Combining N-representability conditions on a budget: 7 electrons in 7 orbitals of FeB at 1.92 Å

FeB, with its nuclei 1.92 Å apart along z. We keep 7 electrons in 7 atom-centred combinations of ROHF/def2-SVP orbitals of the doublet, and freeze the other 24. They are 1 = s(B), 2 = dxz(Fe), 3 = s(Fe), 4 = sp(B→Fe), 5 = dz²(Fe), 6 = px(B), 7 = py(B).

H = Σ h_pq E_pq + ½ Σ (pq|rs)(E_pq E_rs − δ_qr E_ps), where E_pq = a_p†a_q + b_p†b_q, and a and b annihilate up and down electrons. Our bounds are for this finite model, defined by these rounded integrals, with h_pq = h_qp, (pq|rs) = (qp|rs) = (rs|pq) and all others zero. Repulsion integrals under 3 were replaced by their mean field. All energies are in millihartree.
h11 = −2127, h22 = −3153, h33 = −1987, h44 = −2474, h55 = −3020, h66 = −2126, h77 = −2188, h13 = −77, h14 = −270, h15 = 27, h26 = −25, h34 = −233, h35 = −401, h45 = −54
(11|11) = 464, (11|22) = 223, (11|33) = 188, (11|44) = 404, (11|55) = 219, (11|66) = 432, (11|77) = 424, (22|22) = 858, (22|33) = 402, (22|44) = 340, (22|55) = 766, (22|66) = 260, (22|77) = 287, (33|33) = 298, (33|44) = 248, (33|55) = 394, (33|66) = 209, (33|77) = 219, (44|44) = 555, (44|55) = 334, (44|66) = 448, (44|77) = 441, (55|55) = 763, (55|66) = 254, (55|77) = 282, (66|66) = 481, (66|77) = 424, (77|77) = 464
(13|13) = 9, (14|14) = 49, (16|16) = 80, (17|17) = 78, (23|23) = 11, (24|24) = 5, (25|25) = 21, (26|26) = 3, (34|34) = 10, (35|35) = 54, (36|36) = 4, (37|37) = 4, (45|45) = 9, (46|46) = 37, (47|47) = 33, (67|67) = 24
(11|13) = 37, (11|14) = −31, (11|35) = 12, (11|45) = 13, (22|13) = −21, (22|14) = 47, (22|15) = −15, (22|26) = −20, (22|34) = 18, (22|35) = 152, (22|45) = −22, (33|13) = −15, (33|14) = 28, (33|15) = −4, (33|26) = −4, (33|34) = 8, (33|35) = 44, (33|45) = −7, (44|13) = 24, (44|14) = 54, (44|26) = 7, (44|34) = 23, (44|35) = 36, (44|45) = 33, (55|13) = −20, (55|14) = 46, (55|15) = −15, (55|26) = −16, (55|34) = 17, (55|35) = 150, (55|45) = −22, (66|13) = 29, (66|14) = 20, (66|34) = 9, (66|35) = 16, (66|45) = 18, (77|13) = 27, (77|14) = 19, (77|34) = 8, (77|35) = 24, (77|45) = 15
(13|14) = −9, (13|35) = −4, (13|45) = 3, (14|26) = 4, (14|34) = 11, (14|35) = 8, (14|45) = 6, (15|35) = −5, (16|23) = 3, (16|24) = 7, (16|36) = 11, (16|46) = 26, (17|37) = 9, (17|47) = 23, (23|24) = 3, (23|25) = 7, (23|46) = 5, (24|36) = 3, (24|46) = 8, (26|34) = 3, (26|35) = −6, (34|45) = 3, (35|45) = −4, (36|46) = 5, (37|47) = 3

What is the best lower bound on the energy E of the lowest doublet that we can find, if the conditions that we add to P, Q and G may cost 2000 in all? The variational 2-RDM (two-electron reduced density matrix) lower bound, or bootstrap, is a semidefinite program. Its unknowns are the one- and two-body moments (expectation values), and it minimizes ⟨H⟩ under conditions that the true state meets. The moments that it finds, the minimizer, need not be those of any state. They can be taken real, and averaged over spin rotations and the changes of orbitals' signs that leave H unchanged. For an open shell, averaging over rotations makes the program smaller but the bound weaker. We start with the sum rules ⟨N⟩ = 7, ⟨E_pq N⟩ = 7⟨E_pq⟩ and ⟨S²⟩ = ¾, and with ⟨O†O⟩ ≥ 0 for every O that removes two electrons (the P condition), adds two (Q) or moves one (G).

For orbital 1, say, α1 = a1†a1, β1 = b1†b1, α1′ = 1 − α1, n1 = E11, m1 = 2 − n1, q1 = n1 − 1, S1 is its spin, and z1, s1 and d1 project on zero, single and double occupation. A configuration lists the number of electrons in each orbital. The upper bound comes from a truncated configuration-interaction (CI) trial state, here multireference CISD (up to two electrons moved from 2211100 or 2202100), at −10653.354. Its main configurations, with their weights rounded down, are 2211100 47.4%, 2202100 17.5%, 2111110 11.0%, 2220100 7.7%, 2120110 5.6%, 2102110 1.5%. We build several such states with the help of full CI, which is affordable here, and pick one with a small error. Full CI also guides the search, by showing how much is left to gain. Numbers are computed in floating point unless they are called proved. Proved bounds are rounded outwards. Unproved energies and gains can be off by 1 in their last digit, as we round them so that they add up. Working uses the printed numbers, an expectation value given without working uses the unrounded moments, and a 0 may be a small number rounded.

P, Q and G give −10712.407, which leaves a gap of 59.053. We show a few of the moments, rounded, in units of 10⁻³. We mostly pick ones that differ a lot from the trial state's, or that a test below depends on.
moment | meaning | trial state | minimizer
m1 | holes in s(B) | 73 | 383
q5 | excess electrons in dz²(Fe) | 11 | 235
z2 | dxz(Fe) empty | 1 | 4
m2q5 | holes in dxz(Fe) times excess electrons in dz²(Fe) | 22 | 267
S1·S6 | spin correlation of s(B) and px(B) | 1 | 63
S2·S6 | spin correlation of dxz(Fe) and px(B) | −158 | −343
E41 | an electron from s(B) to sp(B→Fe) | 77 | 158
Against the trial state, the minimizer changes the terms of H that move no electrons by +10.23. Among the others, it saves most on moving an electron from s(B) to sp(B→Fe) (−22.76), then an electron from s(Fe) to dz²(Fe) (−14.13), then a pair from s(B) to py(B) (−13.81).

Erdahl's T1 condition is ⟨O†O + OO†⟩ ≥ 0 for any sum O of products of three annihilators. The three-body terms cancel. T2 is like T1, but for products of a creator followed by two annihilators. The negative eigenvalues of the whole T1 matrix, over spin orbitals, add up to −1537 in those units, with most weight on products of the orbitals 126 (9%), 134 (6%), 557 (5%) and 234 (5%). Those of T2 add up to −5560, led by 6†26 (3%), 7†26 (2%), 6†34 (2%) and 4†34 (2%).

To find the numbered tests, we scan thousands of simple inequalities at the minimizer, and pick a few that it breaks, favouring short ones with a large estimated gain.

(1) This tests the spins and occupations of s(B), dxz(Fe) and px(B) with the T2 operators u = b6†a2a6 and v = b1†a1a2, writing (u,v) for ⟨u†v + vu†⟩.
(u,u) = ⟨α2α6β6′ + α2′α6′β6⟩ = ⟨α6 − α2′α6 + α2′β6 − α6β6⟩ = 253 − 246 + 18 − 27 = −2, which is already impossible
(v,v) = ⟨α1β1′α2 + α1′β1α2′⟩ = ⟨β1′ − α1′β1′ + α1′α2′ − β1′α2′⟩ = 192 − 79 + 52 − 96 = 69
(u,v) = ⟨a1†b6†b1a6⟩ = −42
For O = 2u + v, (O,O) = 4(−2) + 69 + 4(−42) = −107, which is impossible. The trial state gives 19.

(2) X = m2 − q5, or 3 less the electrons in dxz(Fe) and dz²(Fe), takes integer values, so X² ≥ X.
⟨X⟩ = ⟨m2 − q5⟩ = 514 − 235 = 279
⟨X²⟩ = ⟨1 + m2 + 2 z2 − s5 − 2 m2q5⟩ = 1000 + 514 + 2(4) − 750 − 2(267) = 238
⟨½X(X − 1)⟩ = ½(238) − ½(279) = −20.5, which is impossible. The trial state gives 5.8.

(3) X = α5 + β5 + α7 − 1 takes integer values, so X(X − 1) ≥ 0.
⟨½X(X − 1)⟩ = ⟨1 − α5 − β5 − α7 + α5β5 + α5α7 + β5α7⟩ = 1000 − 617 − 617 − 104 + 242 + 17 + 49 = −30, which is impossible. The trial state gives 15.4.

(4) This tests the spins and occupations of s(B), dxz(Fe) and px(B) with the T2 operators u = b6†a2a6, v = b1†a1a2 and w = b7†a2a7.
(u,u) = ⟨α2α6β6′ + α2′α6′β6⟩ = ⟨α6 − α2′α6 + α2′β6 − α6β6⟩ = 253 − 246 + 18 − 27 = −2, which is already impossible
(v,v) = ⟨α1β1′α2 + α1′β1α2′⟩ = ⟨β1′ − α1′β1′ + α1′α2′ − β1′α2′⟩ = 192 − 79 + 52 − 96 = 69
(w,w) = ⟨α2α7β7′ + α2′α7′β7⟩ = ⟨α7 − α2′α7 + α2′β7 − α7β7⟩ = 104 − 31 + 6 − 45 = 34
(u,v) = ⟨a1†b6†b1a6⟩ = −42
(u,w) = ⟨−a6†b7†b6a7⟩ = 22
(v,w) = ⟨a1†b7†b1a7⟩ = −19
For O = 3u + v − w, (O,O) = 9(−2) + 69 + 34 + 6(−42) − 6(22) − 2(−19) = −261, which is impossible. The trial state gives 29.6.

Braces limit O to some orbitals. Three sets in braces give the orbitals for each of O's three factors. Doublet or quartet limits O to that spin. We can ask that a few orbitals have a positive reduced density matrix, with only the electron numbers and spins that the other orbitals can complete. Its higher moments are new unknowns, shared with any other condition on those orbitals.
A condition's cost is its number of Lagrange multipliers: one for an equation or inequality, and r(r + 1)/2 for each spin block with r rows, which makes 3724 for P, Q and G. Its least eigenvalue is that of its matrix at the current minimizer, in the moments' units, with a row for each distinct product of operators. Its gain is the rise in the bound when we add it and solve again. A density matrix has a row for each allowed state. Higher moments are chosen to make the least eigenvalue as large as possible, even where kept conditions share them.
These are the candidates, each tried on its own. Some come from the tests. The others are of types drawn at random, with any orbitals picked from many choices for a large estimated gain, at this minimizer or at the one with another candidate added.
condition | cost | least eigenvalue | gain
(a) (1) with any coefficients | 3 | −22 | 0.516
(b) (4) with any coefficients | 6 | −24 | 0.631
(c) density matrix of {1,3,4} | 105 | −4.1 | 4.251
(d) density matrices of {1,2,6}, {1,4,6}, {2,5,6} and {3,4,5} | 420 | −2.9 | 7.531
(e) T2 on {1,3,4} | 423 | −44 | 2.803
(f) T1 on {1,3,4,5,7} | 875 | −50 | 5.836
(g) density matrix of {1,3,4,5} | 943 | −1.2 | 14.225
(h) doublet T1 on {1,3,4}{1,2,3,4}{2,3,4,5,6} | 1275 | −44 | 5.656

Do the gains add? We try some pairs.
conditions | cost | sum of their gains | gain together
(a) and (b) | 9 | 1.147 | 0.631
(a) and (e) | 426 | 3.319 | 3.509
(a) and (f) | 878 | 6.352 | 6.536
(a) and (h) | 1278 | 6.172 | 5.729
(b) and (d) | 426 | 8.162 | 7.531
(b) and (e) | 429 | 3.434 | 3.638
(b) and (g) | 949 | 14.856 | 15.756
(c) and (f) | 980 | 10.087 | 7.385
(c) and (g) | 1048 | 18.476 | 14.225
(d) and (e) | 843 | 10.334 | 9.275
(e) and (h) | 1698 | 8.459 | 7.001
(g) and (h) | 2218 | 19.881 | 16.263
Of these pairs, (c) and (g) overlap most, by 4.251. (b) and (g) help each other most, by 0.900.

These are all the combinations that fit the budget and leave no room for another candidate.
conditions | cost | sum of their gains | gain together
(a), (b), (c), (d), (e) and (f) | 1832 | 21.568 | 13.729
(a), (b), (c), (d), (e) and (g) | 1900 | 29.957 | 20.525
(a), (b), (c), (d) and (h) | 1809 | 18.585 | 13.028
(a), (b), (c), (e) and (h) | 1812 | 13.857 | 7.963
(a), (b), (c), (f) and (g) | 1932 | 25.459 | 16.207
We keep (a), (b), (c), (d), (e) and (g). Adding up the separate gains would have made the same choice.

The gap is now 38.528. What is still wrong with the minimizer?
moment | meaning | trial state | minimizer
d7 | py(B) doubly occupied | 12 | 38
q5 | excess electrons in dz²(Fe) | 11 | 261
s5 | dz²(Fe) singly occupied | 958 | 699
S6·S7 | spin correlation of px(B) and py(B) | 0 | 20
E41 | an electron from s(B) to sp(B→Fe) | 77 | 177
Against the trial state, the minimizer changes the terms of H that move no electrons by +24.38. Among the others, it saves most on moving an electron from s(B) to sp(B→Fe) (−22.58), then an electron from s(B) to s(Fe) (−20.74), then an electron from sp(B→Fe) to dz²(Fe) (−17.36).

The negative eigenvalues of T1 add up to −562, led by 167 (7%), 157 (7%), 136 (7%) and 257 (5%). Those of T2 add up to −2125, led by 6†26 (4%), 7†57 (3%), 2†26 (3%) and 2†16 (3%).

(5) W = S5·S7 − 3 S6·S7 vanishes unless py(B) has an unpaired electron. If only orbital 5 has one too, W ≥ −¾, and if only 6 has, W ≥ −¾. If both have, W is −½ in the quartet and ½ ± ½√13 in the doublets. So, rounding down, W ≥ −(11/8) s7.
⟨(11/8) s7 + S5·S7 − 3 S6·S7⟩ = (11/8)(37) + (−52) − 3(20) ≈ −61, which is impossible. The trial state gives 0.

(6) The spin of px(B) can couple to py(B) only while that holds one electron, and S6·S7 is −¾ in a singlet and ¼ in a triplet. So S6·S7 ≤ ¼ s7.
⟨¼ s7 − S6·S7⟩ = ¼(37) − 20 = −10.75, which is impossible. The trial state gives 0.

T2′ extends T2 by letting each of its two squares add its own single annihilators, on any of the same orbitals, to O.
Leaving out each addition in turn would lose 0.000, 0.107, 0.000, 4.769, 0.000 and 9.216. So T2 on {1,3,4}, for one, could now be dropped. For comparison, P, Q and G would leave 44.607 with all of T1 at a cost of 6958, or 24.705 with all of T2′ at a cost of 74781.

For the member of the multiplet with Sz = S, which S₊ annihilates, instead of the average over rotations, P, Q and G alone would cost 10675 and leave an energy gap of 48.586.

For the conditions that we kept, the Lagrange multipliers write H as a constant plus terms with nonnegative expectation values (a sum-of-squares certificate, too long to print). Rounding them and the trial state, checking in exact arithmetic and rounding the result outwards proves −10691.883 ≤ E ≤ −10653.354.
Evaluating the certificate in the trial state shows where the remaining gap is, rounded so as to add up: 2.924 in P, 6.535 in Q, 20.807 in G, 0.071 in (4) with any coefficients, 0.326 in the density matrix of {1,3,4}, 4.266 in the density matrices of {1,2,6}, {1,4,6}, {2,5,6} and {3,4,5} and 3.599 in the density matrix of {1,3,4,5}. The other conditions have under 0.001 each. Full CI gives −10665.542, so 12.188 of the gap is the trial state's own error.